Torsional levels of ethyl selenocyanate

Let φ be the C–C–Se–C dihedral angle of ethyl selenocyanate (SMILES CC[Se]C#N). In cm⁻¹, on 2π-periodic functions,

H = −(d/dφ)F(d/dφ) + V, F = 0.907 + 0.129 cos φ + 0.137 cos 2φ + 0.029 cos 3φ,
V = 415 − 95 cos φ + 97 cos 2φ + 307 cos 3φ + 22 cos 4φ.

V was fitted to MP2/def2-TZVP energies along a relaxed scan (rms error 2 cm⁻¹), and F to the inverse reduced moment of inertia; the rounded numbers define H. Let E₀ < E₁ < … be the levels whose states are even in φ. Bound the ground level E₀ and the spacings above it, and find what they prove about the shape of ethyl selenocyanate. All claims are about this model, not about experiment.

Bounds, including derived ones, the tabulated min U and any figure marked "at least" or "at most", are rounded outwards (lower ones down, upper ones up). Percentages come from the printed numbers.

Between 0° and 180°, V peaks at 0° (746.0) and 124° (716.3). The well at 60° has V = 0.986 and V″ = 3178.49, so its harmonic quantum is √(2·0.872956·3178.49) = 74.494 and its harmonic ground level 38.233. The well at 180° has V = 322.000 and V″ = 1928.00, so its harmonic quantum is √(2·0.886000·1928.00) = 58.450 and its harmonic ground level 351.225.

For any S(φ), Barta's inequality with exp S gives E₀ ≥ min U, where U = V − (FS′)′ − FS′². A cosine series S makes U a polynomial in cos φ, whose minimum is checked by Sturm's theorem.

S = 16.2 cos φ − 8.1 cos 2φ gives U ≈ 199.1 + 134.2 cos φ + 165.1 cos 2φ + 96.5 cos 3φ + 133.4 cos 4φ − 8.8 cos 5φ + 5.2 cos 6φ + 1.9 cos 7φ, with the minima 22.2 at 60° and 31.3 at 136°.

S = 6.759 cos φ − 3.567 cos 2φ − 3.47 cos 3φ gives a U with the minima 37.182 at 55°, 37.175 at 67° and 331 at 180°.

S = 15.848 cos φ − 9.337 cos 2φ − 1.155 cos 3φ − 0.611 cos 4φ gives a U with the minima 37.399 at 54°, 37.409 at 67° and 37.489 at 140°.

cosines in S | best min U found | distance to the upper bound 37.877775, relative to the zero-point energy 36.9 | time
1 | 0.9 | 100% | 60 ms
2 | 22.2 | 42% | 90 ms
3 | 37.17 | 1.9% | 100 ms
4 | 37.39 | 1.3% | 200 ms
6 | 37.834 | 0.12% | 400 ms
8 | 37.8727 | 0.014% | 500 ms
12 | 37.87743 | 0.00093% | 1.1 s

Excited levels need another argument. Keep cos mφ for m ≤ M. Within the omitted waves H ≥ 0.768m², and only the first 4 of them couple back, so a finite matrix bounds every level from below. That floor passes E₅ only from m ≈ √(350.6/0.768) = 21.4. The upper ends are Ritz values, and the results after this table use M = 42. Rows that would repeat the one above are left out.

M | E₀ | E₅ | time
12 | [22, 40] | [196, 434] | 10 ms
18 | [37.838, 37.899] | [286, 351] | 10 ms
24 | [37.87768, 37.87786] | [350.648857, 350.648925] | 20 ms
30 | [37.877773, 37.877775] | [350.648922, 350.648923] | 30 ms
36 | [37.877774, 37.877775] | [350.648922, 350.648923] | 30 ms

In this table Barta's bound with 4 cosines is passed at M = 18. The lowest harmonic level, 38.233, is too high by at least 0.35.

With E₁ in [110.4302, 110.4303], the spacing E₁ − E₀ is 72.552 to 72.553. The same truncation works in the other sector, where the bounds are subtracted before rounding. Among sin mφ, the lowest level is at most 2×10⁻⁹ above E₀. E₀ is about 678.4 below the lowest peak, at 124°.

Which levels belong to the well at 180°? A Ritz vector's residual, over the certified distance to the neighbouring levels, bounds the error in any probability (Davis–Kahan), here by 8×10⁻⁵. The weights from 124° to 180°, with its symmetric images, are:

level | energy | weight
E₀ | [37.877774, 37.877775] | ≤ 0.001
E₁ | [110.4302, 110.4303] | ≤ 0.001
E₂ | [180.9777, 180.9778] | ≤ 0.001
E₃ | [249.4199, 249.4200] | ≤ 0.001
E₄ | [315.6376, 315.6377] | ≤ 0.001
E₅ | [350.648922, 350.648923] | ≥ 0.999

So E₅ is the first of these levels to lie mostly in that range, and it is below the well's rim, 716.3. That conformer of ethyl selenocyanate is 312.77 to 312.78 cm⁻¹ above the ground level. Against the well at 60°, the minima alone would say 321.01, and the harmonic levels 312.99.

Gaps and ratios use the printed bounds unless stated. Intermediate decimals and uncertified values are each rounded from full precision.